Stretching zero-point energy of ethyl vinyl ether

Consider the 8 bonds to hydrogen of ethyl vinyl ether (SMILES C=COCC), with the dihedrals C–C–O–C near 0° and C–C–O–C near 180°, leaving out all other motion: 1 is C–H (1.095 Å, a = 1.91 Å⁻¹); 2 is C–H (1.091 Å, a = 1.91 Å⁻¹); 3 is C–H (1.091 Å, a = 1.91 Å⁻¹); 4 and 5 are C–H (1.107 Å, a = 1.98 Å⁻¹); 6 and 7 are C–H (1.101 Å, a = 1.93 Å⁻¹); 8 is C–H (1.101 Å, a = 1.92 Å⁻¹). With Δrᵢ a bond's extension and aᵢ its Morse parameter, let xᵢ = aᵢΔrᵢ ∈ ℝ, pᵢ = −i∂/∂xᵢ and yᵢ = 1 − exp(−xᵢ). Wilson's kinetic matrix and B3LYP/def2-SVP force constants, rounded and without couplings under 0.4%, give symmetric matrices g and f. In cm⁻¹, H = p·gp + y·fy, with

p·gp = 66.1(p₁² + p₂² + p₃²) + 71.1(p₄² + p₅²) + 67.5(p₆² + p₇²) + 66.8p₈² − 4.7p₂p₃ − 3.2p₄p₅ − 3.3(p₆p₇ + p₆p₈ + p₇p₈),
y·fy = 38400y₁² + 39400y₂² + 39300y₃² + 32300(y₄² + y₅²) + 35900(y₆² + y₇²) + 36300y₈² + 690y₄y₅ + 310y₆y₇.

Bound its lowest eigenvalue E. All claims are about this model, not about experiment.

Bounds, including any figure marked "at least", are rounded outwards (lower ones down, upper ones up); within lower bounds, ε and d·η/2 are rounded up, and the bonds' energies down. The percentages below come from the printed numbers.

Uncoupled, each bond would be a Morse oscillator with energy √(gᵢᵢfᵢᵢ) − gᵢᵢ/4, in all 1576.660 + 1597.272 + 1595.222 + 2·1497.656 + 2·1539.804 + 1540.490 = 12384.564. Since |2gᵢⱼpᵢpⱼ| ≤ ε(gᵢᵢpᵢ² + gⱼⱼpⱼ²) for ε = |gᵢⱼ|/√(gᵢᵢgⱼⱼ), and likewise for f, paying for the cross terms leaves the shares (1, 0.964, 0.964, 0.977, 0.977, 0.95, 0.95, 0.95) of the gᵢᵢ and (1, 1, 1, 0.989, 0.989, 0.995, 0.995, 1) of the fᵢᵢ. So E ≥ 1576.66 + 1568.55 + 1566.54 + 2·1472.27 + 2·1497.43 + 1501.89 = 12153.04, and with one quantum in bond 4 the next level is at least 14993.39.

Completing a square with any vector field F(x) gives p·gp ≥ div F − F·g⁻¹F. Take F = N(y − η) for a matrix N with diagonal d, so that div F = Σdᵢ(1 − yᵢ), and put η = f⁻¹d/2. What remains is a quadratic form, and

E ≥ tr N − d·η/2 whenever f − Nᵀg⁻¹N ⪰ 0.

For N = diag(1593.1, 1584.8, 1582.8, 1506.2, 1506.2, 1521.3, 1521.3, 1518.4) that matrix has the pivots 4.12, 1360, 4.35, 376, 5.42, 1570, 1250, 4.19, and E ≥ 12334.1 − 131.12. The choice N = √(gf) makes the matrix vanish. Its trace is half the sum of the harmonic frequencies 3012.5, 3040.7, 3048.4, 3144.4, 3154.5, 3167.7, 3186.4, 3282.4, which before their rounding is at least 12518.410. It has d = (1593.19, 1613.54, 1611.49, 1515.22, 1515.22, 1556.40, 1556.40, 1556.95) and η = (0.0207, 0.0205, 0.0205, 0.0232, 0.0232, 0.0216, 0.0216, 0.0214), whose unrounded values give d·η/2 ≤ 135.017.

From above, take the product of exp(−bᵢ(1 − mᵢ)xᵢ + bᵢyᵢ), with b = (24.1, 24.41, 24.38, 21.31, 21.31, 23.06, 23.06, 23.31) and means ⟨y⟩ = m = (0.0207, 0.0205, 0.0205, 0.0232, 0.0232, 0.0216, 0.0216, 0.0214). Its energy is 6124.28 (kinetic) + 6125.87 (variances) + 134.94 (m·fm). Ritz's method multiplies it by polynomials in y. Each distance below is to the best opposite bound, 12383.406294 or 12383.406295, relative to the anharmonic correction 135.017.

method | bound | distance | time
N diagonal | ≥ 12202.98 | 134% | 30 ms
N on bonds that meet (18 entries) | ≥ 12383.393 | 0.0098% | 30 ms
N full (64 entries) | ≥ 12383.393 | 0.0098% | 10 ms
degree 0 (1 function) | ≤ 12385.1 | 1.3% | 40 ms
degree 2 (45 functions) | ≤ 12383.432 | 0.019% | 40 ms
degree 4 (495 functions) | ≤ 12383.406330 | 2.7×10⁻⁵% | 70 ms
degree 6 (3003 functions) | ≤ 12383.406295 | 7.4×10⁻⁷% | 100 ms

Temple's inequality, with the variance 0.002201 at degree 6 and the next level's bound 14993.39, gives E ≥ 12383.406294. That beats the full N. So 12383.406294 ≤ E ≤ 12383.406295 for ethyl vinyl ether, and the uncoupled value is too high by at least 1.1.

Forcing some entries of N to zero, and maximizing its trace again, shows what the 5 kinds of pair with the largest |NᵢⱼNⱼᵢ| are worth; the loss is the fall in the lower bound. Couplings are relative to the geometric mean of the diagonal, and the correlation of the y's is the Ritz state's.

pairs | bonds | in g | in f | correlation | loss
(2,3) | C–H, C–H | −0.036 | 0 | −0.018 | 56
(6,8) (7,8) | C–H, C–H | −0.025 | 0 | −0.012 | 53
(6,7) | C–H, C–H | −0.024 | 0.004 | −0.014 | 31
(4,5) | C–H, C–H | −0.023 | 0.011 | −0.016 | 18
(1,2) | C–H, C–H | 0 | 0 | 0.000 | <0.3

For other masses, recalculate the full N, and the Ritz value at degree 6 with b and m adapted to the new g. A deuteron on bond 1 makes g₁₁ = 35.61 and 11967.199 ≤ E ≤ 11967.213. A deuteron on bond 2 makes g₂₂ = 35.61 and 11961.428 ≤ E ≤ 11961.443. A deuteron on bond 3 makes g₃₃ = 35.61 and 11961.973 ≤ E ≤ 11961.988. A deuteron on bond 4 makes g₄₄ = 38.34 and 11988.749 ≤ E ≤ 11988.763. A deuteron on bond 6 makes g₆₆ = 36.37 and 11976.841 ≤ E ≤ 11976.856. A deuteron on bond 8 makes g₈₈ = 35.99 and 11976.629 ≤ E ≤ 11976.644. In this model deuterium therefore prefers bond 2 (C–H), by at least 0.53 cm⁻¹.

Gaps and ratios use the printed bounds unless stated. Intermediate decimals and uncertified values are each rounded from full precision. The final lower bound is from Temple's inequality.